Handy–Bessis bounds for a planar rotor in the potential −8 cos φ − cos 3φ

A planar rotor has H = n² + V in units of its rotational constant, with V = −8 cos φ − cos 3φ and n = −i d/dφ on functions of period 2π. V has a local minimum of −9.00 at φ = 0; a local maximum of 9.00 at φ = π. Bound the lowest level, E₀.

Bounds, including derived ones, are rounded outwards (lower ones down, upper ones up). Widths come from the printed numbers.

The lowest state has no node, so cₜ = ∫ψ cos tφ dφ are the moments of a positive measure. For a test function h, (H − E)h = R with
  R = −h″ + (−8 cos φ − cos 3φ − E)h.
At E = E₀, ∫Rψ dφ = 0. Taking h = cos tφ gives
  −0.5cₜ₊₃ − 4cₜ₊₁ + [t² − E]cₜ − 4cₜ₋₁ − 0.5cₜ₋₃ = 0
With c₀ = 1, in terms of E, c₁ and c₂,
  c₃ = −E − 8c₁
  c₄ = −8 + 2c₁ − 2Ec₁ − 9c₂
  c₅ = 8E + 55c₁ + 8c₂ − 2Ec₂
  c₆ = 63 − 18E + 2E² − 160c₁ + 32Ec₁ + 64c₂
  c₇ = −256 − 40E − 313c₁ − 68Ec₁ + 4E²c₁ − 352c₂ + 34Ec₂

Their Toeplitz matrix must be positive. Where that fails, some h has R > 0, which the integral above forbids at E₀. At E = −7,
  h = 4.4 + cos 2φ + cos 3φ
  h″ = −4 cos 2φ − 9 cos 3φ
  R = 30.3 − 39.7 cos φ + 7 cos 2φ + 7.6 cos 3φ − 4 cos 4φ − 0.5 cos 5φ − 0.5 cos 6φ
R is positive, with minimum 0.20 at φ = 0. As h > 0 too, the local energy E + R/h exceeds E, and E₀ > −7 (Barta).
At E = −6.48,
  h = 24.4 + 25 cos φ + 17 cos 2φ + 6 cos 3φ + cos 4φ + cos 5φ
  h″ = −25 cos φ − 68 cos 2φ − 54 cos 3φ − 16 cos 4φ − 25 cos 5φ
  R = 55.112 − 85.2 cos φ + 41.16 cos 2φ − 3.52 cos 3φ − 18.02 cos 4φ + 18.98 cos 5φ − 7 cos 6φ − 0.5 cos 7φ − 0.5 cos 8φ
R is positive, with minimum 0.51 at φ = 0. Also h > 0, so E₀ > −6.48.
At E = −5.6,
  h = 0.6 − 5 cos φ − cos 3φ
  h″ = 5 cos φ + 9 cos 3φ
  R = 23.86 − 37.8 cos φ + 26.5 cos 2φ − 15.2 cos 3φ + 6.5 cos 4φ + 0.5 cos 6φ
R is positive, with minimum 0.48 at φ ≈ ±0.598. Here h changes sign at φ ≈ ±1.30. Kept only where h < 0, so that hR < 0, the test function is a trial state of energy below E, so E₀ < −5.6.
At E = −6.35,
  h = −11 − 35 cos φ − 8 cos 2φ − 8 cos 3φ − cos 5φ
  h″ = 35 cos φ + 32 cos 2φ + 72 cos 3φ + 25 cos 5φ
  R = 74.15 − 133.25 cos φ + 107.2 cos 2φ − 79.8 cos 3φ + 53.5 cos 4φ − 27.35 cos 5φ + 8 cos 6φ + 0.5 cos 8φ
R is positive, with minimum 0.61 at φ ≈ ±0.408. Here h changes sign at φ ≈ ±1.80, so E₀ < −6.35.
The table has the best bounds found as more moments are used, each with an exactly checked h. Diagonalization guides the search for E. The interval's width is relative to the first excitation energy, E₁ − E₀ ≈ 4.48.

moments up to | largest parity block | E₀ | width | seconds
harmonic 4 | 3 | [−8.6, 0.1] | 1.9 | 0.03
harmonic 6 | 4 | [−6.88, −5.8] | 0.24 | 0.02
harmonic 8 | 5 | [−6.460, −6.366] | 0.021 | 0.03
harmonic 10 | 6 | [−6.4141, −6.4085] | 0.0013 | 0.03
harmonic 12 | 7 | [−6.41135, −6.41111] | 5.4×10⁻⁵ | 0.04
harmonic 14 | 8 | [−6.4112336, −6.4112264] | 1.6×10⁻⁶ | 0.05
harmonic 16 | 9 | [−6.41123007, −6.41122988] | 4.2×10⁻⁸ | 0.06

E₀ is concave in the coefficient of cos φ in V, with slope ⟨cos φ⟩. The same method gives E₀ ≥ −7.0393721 at −8.7 and E₀ ≥ −5.7857944 at −7.3. The chords to E₀ ≤ −6.41122988 at −8 put ⟨cos φ⟩ in [0.8934, 0.8974], and diagonalization gives 0.8955.

Let E* be the lowest level for V = −8 cos φ − 0.5 cos 3φ. With test functions h,
  R = −h″ + (−8 cos φ − 0.5 cos 3φ − E)h
  −0.25cₜ₊₃ − 4cₜ₊₁ + [t² − E]cₜ − 4cₜ₋₁ − 0.25cₜ₋₃ = 0
  c₃ = −2E − 16c₁
  c₄ = −16 + 4c₁ − 4Ec₁ − 17c₂
  c₅ = 32E + 239c₁ + 16c₂ − 4Ec₂
At E = −6.26,
  h = 42.8 + 60 cos φ + 30 cos 2φ + 10 cos 3φ + 2 cos 4φ + cos 5φ
  h″ = −60 cos φ − 120 cos 2φ − 90 cos 3φ − 32 cos 4φ − 25 cos 5φ
  R = 25.428 − 34.8 cos φ + 12.55 cos 2φ + 3.2 cos 3φ − 14.48 cos 4φ + 15.76 cos 5φ − 6.5 cos 6φ − 0.5 cos 7φ − 0.25 cos 8φ
R is positive, with minimum 0.41 at φ = 0. Also h > 0, so E* > −6.26.
At E = −6.2,
  h = −29.7 − 57 cos φ − 22 cos 2φ − 10 cos 3φ − cos 4φ − cos 5φ
  h″ = 57 cos φ + 88 cos 2φ + 90 cos 3φ + 16 cos 4φ + 25 cos 5φ
  R = 46.36 − 79.05 cos φ + 58.1 cos 2φ − 45.15 cos 3φ + 36.05 cos 4φ − 21.7 cos 5φ + 6.5 cos 6φ + 0.25 cos 7φ + 0.25 cos 8φ
R is positive, with minimum 0.35 at φ ≈ ±0.372. Here h changes sign at φ ≈ ±2.02, so E* < −6.2.
Moments up to harmonic 16 put E* in [−6.22793020, −6.22793017], and E* − E₀ in [0.18329968, 0.18329990].